A quantum dot of 13 unit cubes in four layers

Layer 1:
· · · ·
· · · ·
· · A ·
· · · ·

Layer 2:
· B · ·
C D · ·
E F G H
· · · ·

Layer 3:
· · · ·
· · · ·
I J K ·
· L · ·

Layer 4:
· · · ·
· · · ·
· · M ·
· · · ·

Layers are stacked along z, with x to the right and y up the page. Bound the lowest eigenvalue λ of the continuum −∇² in the union of A to M, with ψ = 0 on its surface. How is the kinetic energy shared between the directions?

Bounds, including the ranges in percent, are rounded outwards (lower ones down, upper ones up). Gaps and those ranges come from the printed bounds.

Enlarging the dot lowers λ, so the enclosing 4×4×4 box gives λ ≥ π²(1/16 + 1/16 + 1/16) ≥ 1.850. The ball of the same volume 13, with a radius just under 1.4587, lies lower too (Faber–Krahn), so λ ≥ π²/1.4587² ≥ 4.638. Along a wall-to-wall chord of length ℓ, the kinetic energy is at least π²/ℓ² per unit probability. Summed over the axis-parallel chords through a point, 1/ℓ² is 1/16 + 1/9 + 1/4 = 61/144 in F; 1/16 + 1/4 + 1/4 = 9/16 in E; 1/9 + 1/4 + 1/4 = 11/18 in J; 1/16 + 1/16 + 1 = 9/8 in G; 1/16 + 1/9 + 1 = 169/144 in K; 1/9 + 1/4 + 1 = 49/36 in D and I; and no less in A, B, C, H, L and M. So λ ≥ 61π²/144 ≥ 4.180.

A plane section, which costs at least its own lowest level (certified separately), can replace two of the chords. Each cube then pays for its section and for the chord normal to it.

normal | sections and their lower bounds | a cheapest cube | λ ≥
x | BDFJL 8.51; CEI 9.58; AGKM 10.48; H 19.73 | F: 8.51 + π²/16 | 9.12
y | AEFGHIJKM 3.27; CD 12.33; B, L 19.73 | F: 3.27 + π²/9 | 4.36
z | BCDEFGH 4.47; IJKL 8.10; A, M 19.73 | G: 4.47 + π²/16 | 5.08

The inscribed 3×1×2 box EFGIJK gives λ ≤ 49π²/36 ≤ 13.44. A better trial state mixes the normalized ground states of four boxes, each extended by zero: u₁ on EFGIJK (3×1×2, level 13.44), u₂ on CDEF (2×2×1, level 14.81), u₃ on EFGH (4×1×1, level 20.36) and u₄ on JL (1×2×1, level 22.21). Where they overlap, (∫uᵢuⱼ, ∫∇uᵢ·∇uⱼ) is (0.291, 1.77) for u₁u₂; (0.535, 6.92) for u₁u₃; (0.258, 1.56) for u₁u₄; (0.361, 4.66) for u₂u₃. These are rounded to the safe side, and ψ = 10u₁ + 6u₂ − u₃ + 2u₄ has ∫ψ² ≥ 171.208 and ∫|∇ψ|² ≤ 2066.84, so λ ≤ 12.08.

Hersch's method gives each shared face its own number p, and adds p∫ψ² over that face to the energy on one side and −p∫ψ² on the other, which changes nothing in total. Each cube then separates into intervals with these Robin coefficients at their ends (∞ at walls), and λ is at least the lowest cube's level. The table gives each interval's two coefficients and its ground state, with rounded constants and coordinates measured within the cube, and adds up the exact levels, each rounded down.

cube | x ends: ground state | y | z | level ≥
A | (∞, ∞): sin(πx) | (∞, ∞): sin(πy) | (∞, −3.1): sinh(3.09z) | 9.86 + 9.86 − 9.54 = 10.18
B | (∞, ∞): sin(πx) | (−3.1, ∞): sinh(3.09(1−y)) | (∞, ∞): sin(πz) | 9.86 − 9.54 + 9.86 = 10.18
C | (∞, −0.6): sin(1.05x) | (−1.3, ∞): sinh(0.978(1−y)) | (∞, ∞): sin(πz) | 1.10 − 0.96 + 9.86 = 10.00
D | (0.6, ∞): sin(1.88(1−x)) | (−1.9, 3.1): sinh(1.88(1−y) + 0.70) | (∞, ∞): sin(πz) | 3.53 − 3.53 + 9.86 = 9.86
E | (∞, −0.6): sin(1.05x) | (∞, 1.3): sin(2.12y) | (∞, 1): sin(2.03z) | 1.10 + 4.49 + 4.11 = 9.70
F | (0.6, 1.4): cos(1.27x − 0.44) | (∞, 1.9): sin(2.27y) | (∞, 0.3): sin(1.74z) | 1.62 + 5.14 + 3.03 = 9.79
G | (−1.4, 3.1): sinh(1.32(1−x) + 0.46) | (∞, ∞): sin(πy) | (3.1, 0.2): sin(1.32z + 0.40) | −1.75 + 9.86 + 1.73 = 9.84
H | (−3.1, ∞): sinh(3.09(1−x)) | (∞, ∞): sin(πy) | (∞, ∞): sin(πz) | −9.54 + 9.86 + 9.86 = 10.18
I | (∞, −1): x | (∞, ∞): sin(πy) | (−1, ∞): (1−z) | 9.86
J | (1, 1.3): cos(1.38x − 0.63) | (3.1, ∞): sin(2.47(1−y)) | (−0.3, ∞): sin(1.35(1−z)) | 1.90 + 6.09 + 1.82 = 9.81
K | (−1.3, ∞): sinh(0.978(1−x)) | (∞, ∞): sin(πy) | (−0.2, 3.1): sin(1.06(1−z) + 0.33) | −0.96 + 9.86 + 1.11 = 10.01
L | (∞, ∞): sin(πx) | (∞, −3.1): sinh(3.09y) | (∞, ∞): sin(πz) | 9.86 − 9.54 + 9.86 = 10.18
M | (∞, ∞): sin(πx) | (∞, ∞): sin(πy) | (−3.1, ∞): sinh(3.09(1−z)) | 9.86 + 9.86 − 9.54 = 10.18

Hence λ ≥ 9.70, set by E, which beats the planes' 9.12. Subdividing tightens this. Each row below uses the optimal p on its grid for the lower bound, and Rayleigh–Ritz with piecewise triquadratic functions for the upper one. Graded parts grow as 1:3:5 from both ends.

parts per side | numbers p | functions | lower | upper | gap/upper | time
1 | 15 | 31 | 9.84 | 11.34 | 13% | 10 ms
2 equal | 216 | 495 | 10.25 | 11.14 | 8.0% | 40 ms
4 equal | 2112 | 5215 | 10.62 | 11.04 | 3.8% | 0.5 s
4 graded | 2112 | 5215 | 10.72 | 11.02 | 2.7% | 0.5 s
6 graded | 7560 | 19151 | 10.84 | 11.00 | 1.5% | 2.3 s

Let T be the ground state's kinetic energy along one axis. Multiplying that term by t is the same as dividing lengths along the axis by √t, and the new level is at most 11.00 + (t − 1)T.

axis | t | lower | upper | hence
x | 0.64 | 10.14 | 10.43 | T ≤ 2.39
x | 1.44 | 11.36 | 11.65 | T ≥ 0.818
y | 0.64 | 8.49 | 8.68 | T ≤ 6.98
y | 1.44 | 12.77 | 13.11 | T ≥ 4.02
z | 0.64 | 9.15 | 9.38 | T ≤ 5.14
z | 1.44 | 12.17 | 12.48 | T ≥ 2.65

With 10.84 ≤ λ ≤ 11.00, T is 7% to 23% of λ along x (the best trial state has 13.9%), 36% to 65% of λ along y (the best trial state has 51.6%) and 24% to 48% of λ along z (the best trial state has 34.5%).